Diamagnetism and the Landau bound combined

(a) A particle in the plane has H = Π² + V, where Π = p − A and ħ = 2m = 1. The field curl A is B = 3r/4 + 4, and V = r/2. Enclose its lowest energy E₀ over all angular momenta.
(b) As in (a), with V = r.

Bounds are rounded outwards (lower ones down, upper ones up). Gaps and percentages come from the rounded numbers as printed.

(a) As [Π₁, Π₂] = iB, Π² − B is a square. By the diamagnetic inequality also Π² ≥ div W − W² for any radial field W, with div W = W′ + W/r. Mixing them in shares θ and 1 − θ gives H ≥ U = V + θB + (1 − θ)(div W − W²).

θ = 1 has U = 5r/4 + 4, and so E₀ ≥ 4.

θ = 0 with W = 1 has
  U = r/2 + (1/r − 1) = r/2 − 1 + 1/r
  r(U − 2/5) = r²/2 − 7r/5 + 1 = (1/2)(r − 7/5)² + 1/50 ≥ 0
so E₀ ≥ 2/5 = 0.4.

θ = 9/10 with W = 1 has
  U = r/2 + (9/10)(3r/4 + 4) + (1/10)(1/r − 1) = 47r/40 + 7/2 + 1/(10r)
  r(U − 25/6) = 47r²/40 − 2r/3 + 1/10 = (10/9)(r − 3/10)² + 23r²/360 ≥ 0
so E₀ ≥ 25/6 > 4.166.

Upper bound. Take A azimuthal, of size r²/4 + 2r. Radial states see the potential r⁴/16 + r³ + 4r² + r/2. The state ψ = e^(−a²r²/2) has ⟨rⁿ⁺²⟩/⟨rⁿ⟩ = (n + 2)/(2a²) and ⟨r⟩ = √π/(2a), and kinetic energy a². So ⟨H⟩ = a² + 1/(8a⁴) + 3√π/(4a³) + 4/a² + √π/(4a), which has a minimum near a = 1.55, and a = 3/2 gives E₀ ≤ 9/4 + 2/81 + 2√π/9 + 16/9 + √π/6 < 4.742.

So 4.166 ≤ E₀ ≤ 4.742, a gap of 13% of ⟨Π²⟩ (4.44). Numerically (uncertified) E₀ ≈ 4.7312. On the same scale the lower bounds 4.000, 0.400 and 4.166 miss it by 16%, 98% and 13%, and the upper by 0.24%.

(b) θ = 1 has U = 7r/4 + 4, and so E₀ ≥ 4.

θ = 0 with W = 1 has
  U = r + (1/r − 1) = r − 1 + 1/r
  r(U − 1) = r² − 2r + 1 = (r − 1)² ≥ 0
so E₀ ≥ 1.

θ = 9/10 with W = 2 has
  U = r + (9/10)(3r/4 + 4) + (1/10)(2/r − 4) = 67r/40 + 16/5 + 1/(5r)
  r(U − 13/3) = 67r²/40 − 17r/15 + 1/5 = (67/40)(r − 68/201)² + 5/603 ≥ 0
so E₀ ≥ 13/3 > 4.3333.

Upper bound. Take A azimuthal, of size r²/4 + 2r. Radial states see the potential r⁴/16 + r³ + 4r² + r. The state ψ = e^(−a²r²/2) has ⟨rⁿ⁺²⟩/⟨rⁿ⟩ = (n + 2)/(2a²) and ⟨r⟩ = √π/(2a), and kinetic energy a². So ⟨H⟩ = a² + 1/(8a⁴) + 3√π/(4a³) + 4/a² + √π/(2a), which has a minimum near a = 1.57, and a = 8/5 gives E₀ ≤ 64/25 + 625/32768 + 375√π/2048 + 25/16 + 5√π/16 < 5.0201.

So 4.3333 ≤ E₀ ≤ 5.0201, a gap of 15% of ⟨Π²⟩ (4.45). Numerically (uncertified) E₀ ≈ 5.01592. On the same scale the lower bounds 4.0000, 1.0000 and 4.3333 miss it by 23%, 90% and 15%, and the upper by 0.094%.